Two electrons in an oblate quantum dot

Two electrons in a trap with frequencies 1, 1 and 1.8 have the relative Hamiltonian H = p² + ¼[x² + y² + 3.24z²] + λ/r on ℝ³, in oscillator units, with λ = 20. E₁ ≤ E₂ ≤ … are its triplet levels that are even in z, with angular momentum 3 about that axis.

Bounds, including ρ, are rounded outwards (lower ones down, upper ones up). Gaps come from the printed numbers.

At λ = 0, the levels 1.8(i + ½) + (j + 1), with i even and j = 3, 5, …, begin with 4.9 at (0, 3), 6.9 at (0, 5), 8.5 at (2, 3), 8.9 at (0, 7), 10.5 at (2, 5), 10.9 at (0, 9), 12.1 at (4, 3), 12.5 at (2, 7), 12.9 at (0, 11) and 14.1 at (4, 5). The tangent 20/r ≥ 30/3.87 − 10r²/3.87³ takes 0.6901 off each squared trap frequency, leaving modes 1.5968 and 0.5567. So E₁ ≥ 10.777 from 7.7519 + 0.5 × 1.5968 + 4 × 0.5567 and E₂ ≥ 11.890 from 7.7519 + 0.5 × 1.5968 + 6 × 0.5567.

Trial functions are rᵏ Y(l, m = 3) exp(−0.325r²), with θ the angle from the z axis and |l| ≤ k ≤ D. H sends rᵏ to [l(l + 1) − k(k + 1)]rᵏ⁻² + λrᵏ⁻¹ + (1.3k + 1.95)rᵏ + (−0.1725 + 0.56 cos²θ)rᵏ⁺², and between l = 3, 5 and 7, cos²θ has diagonal 1/9, 41/117, 93/221 and couplings √(16/891) and √(72/1859).

Levels rise with λ, and if Eₙ₊₁ ≥ ρ, a state with mean η < ρ and variance σ² proves Eₙ ≥ η − σ²/(ρ − η). So start from E₁₀ ≥ 14.1, and raise λ while the Ritz value of E₉ (D = 28) stays under that.
λ | Ritz values just below η | η − σ²/(ρ − η) | from here on
3.5 | 11.54, 11.98, 13.13, 13.48 | 13.9338 − (1.6×10⁻⁸)/(14.1 − 13.9338) | E₉ ≥ 13.933
5 | 10.49, 11.97, 12.43, 13.56 | 13.8907 − (9.5×10⁻⁹)/(13.933 − 13.8907) | E₈ ≥ 13.89
6 | 10.39, 10.80, 12.26, 12.72 | 13.8448 − (1.2×10⁻¹¹)/(13.89 − 13.8448) | E₇ ≥ 13.844
9.5 | 9.97, 11.42, 11.84, 13.24 | 13.7332 − (2.5×10⁻⁹)/(13.844 − 13.7332) | E₆ ≥ 13.733
11 | 8.59, 10.42, 11.85, 12.28 | 13.6453 − (3.8×10⁻¹⁰)/(13.733 − 13.6453) | E₅ ≥ 13.645
15.5 | 9.91, 11.71, 13.10 | 13.5379 − (2.6×10⁻¹⁰)/(13.645 − 13.5379) | E₄ ≥ 13.537
17 | 10.33, 12.12 | 13.5081 − (8.4×10⁻¹²)/(13.537 − 13.5081) | E₃ ≥ 13.508

At λ = 20, take ρ = 13.508. On the lowest two Ritz vectors, each negative eigenvalue μ of H − ρ against (H − ρ)² gives one of Lehmann's lower bounds ρ + 1/μ, from E₂ down. E₁'s gap is relative to its Coulomb shift 6.25.
D | functions | E₂ | E₁ | σ² for E₁ | gap | time
4 | 2 | [10.68, 17.80] | ≤ 12.025 | 2.9 | – | 6 ms
6 | 6 | [11.18, 13.89] | ≤ 11.291 | 0.71 | – | 6 ms
8 | 12 | [11.23, 13.13] | [9.98, 11.17] | 0.12 | 19% | 9 ms
12 | 30 | [12.874, 12.933] | [11.15105, 11.15159] | 0.0012 | 0.0086% | 20 ms
16 | 56 | [12.92925, 12.92973] | [11.1514839, 11.1514864] | 5.6×10⁻⁶ | 4.0×10⁻⁵% | 40 ms
24 | 132 | [12.929709831, 12.929709839] | [11.151485987, 11.151485988] | 4.1×10⁻¹¹ | 1.6×10⁻⁸% | 0.097 s
For E₁ alone, ρ = 11.890 would have served too. E₁'s trial state has weights 0.8788, 0.1082, 0.0119, 0.0010 in l = 3, 5, 7, 9, and under 0.0001 in each other l.